Closed walks for free fermions on an infinite decorated chain of three sites per cell

Each site has one fermion mode, and the number of particles is free. H is the sum of h over all shifts of the site numbers by multiples of 3. Enclose the ground-state energy per cell, e₀, for
  (a) h = (−c₁†c₂ − c₁†c₅ − c₂†c₃ − c₃†c₆ + h.c.)
  (b) h = (−c₁†c₂ − c₁†c₅ − c₂†c₃ − c₃†c₆ + h.c.) − c₁†c₁ + c₂†c₂ + c₃†c₃
  (c) h = (−2c₁†c₂ − c₁†c₅ + c₂†c₃ − c₃†c₆ + h.c.)

Bounds, including intermediate ones, are rounded outwards (lower ones down, upper ones up). Percentages come from the rounded numbers as printed.

(a) Let T be the one-particle matrix, with traces per cell. Filling its negative levels gives e₀ = (tr T − S)/2, with S = tr |T|. S is bounded through the traces of powers of T, which are sums over closed walks. Here tr T = 0. Applied to each site's unit vector, T, T² and T³ give the nonzero amplitudes (with × marking repeats)
  site 1: {−1 ×2}, {1 ×4, 2}, {−4 ×2, −1 ×6}
  site 2: {−1 ×3}, {1 ×4, 3}, {−5, −4 ×2, −1 ×8}
  site 3: {−1 ×3}, {1 ×6, 3}, {−5 ×3, −1 ×10}
Their squared norms add up to tr T² = 2 + 3 + 3 = 8, tr T⁴ = 8 + 13 + 15 = 36 and tr T⁶ = 38 + 65 + 85 = 188. By Hölder's inequality, √((tr T²)³/tr T⁴) ≤ S ≤ √(n tr T²) for n sites. That is √(8³/36) ≤ S ≤ √(3·8), or 3.7712 ≤ S ≤ 4.8990.

By the rows' sums of absolute values, every level has a size x between 0 and 3. Sum over the levels a polynomial that is nonnegative there, and whose only odd power is x:
  (2x − 3)²(3 − x)(x + 6) = −4x⁴ + 99x² − 243x + 162, so S ≤ (−4·36 + 99·8 + 162·3)/243 = 14/3 ≤ 4.6667
  (2x² − 7x + 5)²(4x² + 28x + 59) = 16x⁶ − 272x⁴ + 2211x² − 3430x + 1475, so S ≤ (16·188 − 272·36 + 2211·8 + 1475·3)/3430 ≤ 4.4691
  x(x − 2)²(3 − x)(7x² + 49x + 100) = −7x⁶ + 131x⁴ − 1012x² + 1200x, so S ≥ (7·188 − 131·36 + 1012·8)/1200 = 587/150 ≥ 3.9133
Finally, e₀ = −S/2.

Hence −2.2346 ≤ e₀ ≤ −1.9566, a gap of 14% of the upper bound's depth below the spectrum's mean (at 0). A grid of wavevectors gives −2.130 (uncertified).

(b) Here tr T = 1. Applied to each site's unit vector, T, T² and T³ give the nonzero amplitudes
  site 1: {−1 ×3}, {1 ×4, 3}, {−5 ×2, −3, −1 ×6}
  site 2: {−1 ×3, 1}, {−2, 1 ×4, 4}, {−8, −5 ×2, −1 ×4, 2 ×2, 6}
  site 3: {−1 ×3, 1}, {−2 ×3, 1 ×6, 4}, {−8 ×3, −1 ×6, 2 ×2, 3 ×2, 10}
So tr T² = 3 + 4 + 4 = 11, tr T⁴ = 13 + 24 + 34 = 71 and tr T⁶ = 65 + 162 + 324 = 551. By Hölder's inequality, √(11³/71) ≤ S ≤ √(3·11), or 4.3297 ≤ S ≤ 5.7446.

Now x ≤ 4:
  (2x − 3)²(4 − x)(x + 7) = −4x⁴ + 139x² − 363x + 252, so S ≤ (−4·71 + 139·11 + 252·3)/363 = 667/121 ≤ 5.5124
  (x² − 4x + 3)²(x² + 8x + 19) = x⁶ − 23x⁴ + 235x² − 384x + 171, so S ≤ (551 − 23·71 + 235·11 + 171·3)/384 = 21/4 = 5.25
  x(2x − 5)²(4 − x)(36x² + 324x + 845) = −144x⁶ + 4504x⁴ − 56325x² + 84500x, so S ≥ (144·551 − 4504·71 + 56325·11)/84500 ≥ 4.4868
Finally, e₀ = (1 − S)/2.

Hence −2.125 ≤ e₀ ≤ −1.7434, a gap of 17% of the upper bound's depth below the spectrum's mean (at 1/2). A grid of wavevectors gives −2.017.

(c) Here tr T = 0. Applied to each site's unit vector, T, T² and T³ give the nonzero amplitudes
  site 1: {−2, −1}, {−2, −1, 2 ×2, 5}, {−14, −10, −4, −2, 1 ×2, 2 ×2}
  site 2: {−2, −1, 1}, {−1 ×2, 2 ×2, 6}, {−14, −10, −4, −2, −1 ×2, 1 ×2, 2 ×2, 8}
  site 3: {−1 ×2, 1}, {−2, −1 ×3, 1 ×2, 3}, {−5 ×2, −1 ×2, 1 ×4, 2 ×4, 8}
So tr T² = 5 + 6 + 3 = 14, tr T⁴ = 38 + 46 + 18 = 102 and tr T⁶ = 326 + 392 + 136 = 854. By Hölder's inequality, √(14³/102) ≤ S ≤ √(3·14), or 5.1867 ≤ S ≤ 6.4808.

Now x ≤ 4:
  (x − 2)²(4 − x)(x + 8) = −x⁴ + 44x² − 144x + 128, so S ≤ (−102 + 44·14 + 128·3)/144 = 449/72 ≤ 6.2362
  (x² − 4x + 3)²(x² + 8x + 19) = x⁶ − 23x⁴ + 235x² − 384x + 171, so S ≤ (854 − 23·102 + 235·14 + 171·3)/384 = 2311/384 ≤ 6.0183
  x(2x − 5)²(4 − x)(36x² + 324x + 845) = −144x⁶ + 4504x⁴ − 56325x² + 84500x, so S ≥ (144·854 − 4504·102 + 56325·14)/84500 ≥ 5.3505
Finally, e₀ = −S/2.

Hence −3.0092 ≤ e₀ ≤ −2.6752, a gap of 12% of the upper bound's depth below the spectrum's mean (at 0). A grid of wavevectors gives −2.918.